A Delsarte–Yudin test of an eigenspace embedding of the Grassmann graph of 2-dimensional subspaces of GF(3)⁴ as a ground state of 1/(r² + 1) on S³⁸

N = 130 classical particles lie on the unit sphere in ℝ³⁹, and r is the chord between two. The energy E sums 1/(r² + 1) over all 8385 pairs, and E₀ is its minimum. The candidate is the vertices of the Grassmann graph of 2-dimensional subspaces of GF(3)⁴, which is distance-regular with intersection array {48, 27; 1, 16}, projected on the eigenspace 8 of its adjacency matrix and normalized.

Bounds are rounded outwards (lower ones down, upper ones up). Unlike other decimals, differences from a bound (also as percentages) use its printed value.

A vertex has 48, 81 others at graph distances 1, 2. The eigenvalue equation for the inner products t_i at distance i reads 48t₁ = 8, 1 + 20t₁ + 27t₂ = 8t₁, so they are 1/6, −1/9. Their squares sum to 10/3 over all vertices, which confirms the dimension 130/(10/3) = 39.

With t = x·y = 1 − r²/2, a pair has f(t) = 1/(3 − 2t). The zonal polynomials of S³⁸ are P₁ = t, P₂ = (39t² − 1)/38, P₃ = (41t³ − 3t)/38, P₄ = (1763t⁴ − 246t² + 3)/1520, … Decimals are calculated from unrounded values, and then rounded.
t | partners n | f | P₂ | P₃ | P₄
−1/9 | 81 | 9/29 | −7/513 | 101/13851 | 1/6561
1/6 | 48 | 3/8 | 1/456 | −67/8208 | −641/393984
So E/N = ½ Σ n f = 1251/58. The candidate's structure factors S_k = 1 + Σ n P_k are S₁ = 0, S₂ = 0, S₃ = 205/171, S₄ = 23005/24624, so it's a 2-design. Any configuration's S_k are sums of squares, and for h = Σ c_k P_k,
2E/N = 130c₀ − h(1) + Σ n (f − h) + Σ_(k≥1) c_k S_k.
A bound needs h ≤ f and c₁, c₂, … ≥ 0.

Interpolating f at its own −1/9, −1/9, 1/6, 1/6 gives Newton coefficients 9/29, 162/841, 243/1682, 729/6728, and h = 14745/43732 + (63441/275848) P₁ + (12825/87464) P₂ + (13851/137924) P₃. It proves E₀/N ≥ 21.5087, and misses the candidate by (c₃S₃)/2 ≈ 0.060.

In an ideal 3-design, the 129 partners would have Σt = −1, Σt² = 7/3, Σt³ = −1. Gauss quadrature puts them at the roots of 135t² + 57t − 2, that is at −0.4548, 0.0326, with weights 10.67, 118.33. Let h touch f nearby. The divided differences of f at −1/2, −1/2, 0, 0 are
order 0: 1/4, 1/4, 1/3, 1/3
order 1: 1/8, 1/6, 2/9
order 2: 1/12, 1/9
order 3: 1/18
Newton's products expand as
t + 1/2 = 1/2 + P₁
(t + 1/2)² = 43/156 + P₁ + (38/39) P₂
(t + 1/2)²t = 1/39 + (53/164) P₁ + (38/39) P₂ + (38/41) P₃
So h = 473/1404 + (167/738) P₁ + (95/702) P₂ + (19/369) P₃. The slack f − h = (1/18)(t + 1/2)²t²/(3/2 − t) is nonnegative on [−1, 1). Hence E₀/N ≥ (130c₀ − h(1))/2 = (130 × 473/1404 − 3/4)/2, and
21.5231 ≤ E₀/N ≤ 21.5690.

These bounds differ by 0.0459, which is 25% of the 0.184 saved over random positions. Of the slack, 5.7% comes from t = −1/9, 26.9% from t = 1/6 and 67.4% from S₃.

Lower degrees give 21.38 (degree 1, contacts at −0.008) and 21.493 (degree 2, contacts at −1, 0.01).